Sharing the kinetic energy among the terms of a Coulomb-plus-logarithmic potential for charmonium

In the continuum in three dimensions, H = −0.625∇² + V(r), in GeV and GeV⁻¹, for two quarks of mass 1.6, with V(r) = −0.3/r + 0.6 ln r. Bound the lowest level E for ℓ = 0, ℓ = 1 and ℓ = 3 by splitting H into two one-term problems. Errors, in brackets, are relative to the kinetic energy.

Bounds are rounded outwards (lower ones down, upper ones up), and the scaled levels ε are rounded down. Errors come from the printed numbers.

Give each term a share x of T = −0.625∇². The lowest level of a sum is at least the sum of the lowest levels, which by scaling are 0.144ε/x for −0.3/r and 0.6[ε − ½ ln(0.96/x)] for 0.6 ln r. Each ε is the level for coefficients of unit size. It depends on λ, where the centrifugal term is (λ² − ¼)/r². For −1/r, ε = −1/(1 + 2λ)². Validated node counts bound ε from below in the other cases. The best shares make ⟨T⟩ equal in the pieces' own ground states. Next, λ²/r² can have its own shares y, so that a piece's kinetic part is proportional to x(−d²/dr² − 1/(4r²)) + yλ²/r², and its own λ is λ√(y/x). The best y make the pieces agree on ⟨1/r²⟩ too. Moments are uncertified, as is a piece's slack, which is its energy in the true state minus its lowest level. Errors are measured from the middle of the true level's interval.

For ℓ = 0, λ = 0.5, and the true level has 0.4164826 < E < 0.4164827, ⟨T⟩ ≈ 0.421 and ⟨1/r²⟩ ≈ 1.16. With ε = −0.25 and 1.04433, equal shares give −0.0720 + 0.4309, or E ≥ 0.358 (14%), and ⟨T⟩ ≈ 0.144 and 0.600. Shares 0.292 and 0.708 give −0.12329 + 0.53525, or E ≥ 0.4119 (1.1%), with ⟨T⟩ ≈ 0.422 and 0.424, and ⟨1/r²⟩ ≈ 1.35 and 1.10. With both kinds of share:
term | x | y | own λ | ε | level | ⟨1/r²⟩ | share of slack
−0.3/r | 0.22 | 0.379 | 0.65626 | −0.186994 | −0.12240 | 1.17 | 77%
0.6 ln r | 0.78 | 0.621 | 0.44614 | 0.999573 | 0.53745 | 1.17 | 23%
This sums to E ≥ 0.4150 (0.35%), so y removes 68% of the error. The radial function exp(−½r/b) has ⟨H⟩ ≈ 0.15625/b² − 0.15/b + 0.553671 + 0.6 ln b. At b = 0.607 that is 0.4241 − 0.2471 + 0.2541, so E ≤ 0.432 (3.7%). The radial function exp(−½(r/b)^1.3) has ⟨H⟩ ≈ 0.3681197/b² − 0.227299/b + 0.2788637 + 0.6 ln b. At b = 0.934 that is 0.4219833 − 0.2433608 + 0.2378964, so E ≤ 0.416519 (0.0086%).

For ℓ = 1, λ = 1.5, and the true level has 0.8897251 < E < 0.8897252, ⟨T⟩ ≈ 0.356 and ⟨1/r²⟩ ≈ 0.174. With ε = −0.0625 and 1.64114, equal shares give −0.01800 + 0.78899, or E ≥ 0.770 (34%), and ⟨T⟩ ≈ 0.0360 and 0.600. Shares 0.159 and 0.841 give −0.05660 + 0.94498, or E ≥ 0.8883 (0.40%), with ⟨T⟩ ≈ 0.356 and 0.357, and ⟨1/r²⟩ ≈ 0.190 and 0.171. With both kinds of share:
term | x | y | own λ | ε | level | ⟨1/r²⟩
−0.3/r | 0.098 | 0.185 | 2.0609 | −0.0381192 | −0.056012 | 0.173
0.6 ln r | 0.902 | 0.815 | 1.4258 | 1.60716 | 0.945600 | 0.174
This sums to E ≥ 0.88958 (0.041%), so y removes 90% of the error. The radial function r exp(−½(r/b)^1.4) has ⟨H⟩ ≈ 0.6126893/b² − 0.1467314/b + 0.4827779 + 0.6 ln b. At b = 1.31 that is 0.3570242 − 0.1120087 + 0.6447942, so E ≤ 0.889810 (0.024%).

For ℓ = 3, λ = 3.5, and the true level has 1.3299942 < E < 1.3299943, ⟨T⟩ ≈ 0.327 and ⟨1/r²⟩ ≈ 0.0356. With ε = −0.015625 and 2.28414, equal shares give −0.0045 + 1.1748, or E ≥ 1.170 (49%), and ⟨T⟩ ≈ 0.00900 and 0.600. Shares 0.0829 and 0.9171 give −0.027141 + 1.356769, or E ≥ 1.32962 (0.11%), with ⟨T⟩ ≈ 0.327 and 0.327, and ⟨1/r²⟩ ≈ 0.0374 and 0.0355. With both kinds of share:
term | x | y | own λ | ε | level | ⟨1/r²⟩
−0.3/r | 0.046 | 0.0897 | 4.8875 | −0.00861327 | −0.0269633 | 0.0356
0.6 ln r | 0.954 | 0.9103 | 3.4189 | 2.2647 | 1.3569391 | 0.0356
This sums to E ≥ 1.329975 (0.0059%), so y removes 95% of the error. The radial function r³ exp(−½(r/b)^1.4) has ⟨H⟩ ≈ 0.8702061/b² − 0.0879194/b + 0.7632698 + 0.6 ln b. At b = 1.63 that is 0.3275269 − 0.0539383 + 1.0564178, so E ≤ 1.330007 (0.0039%).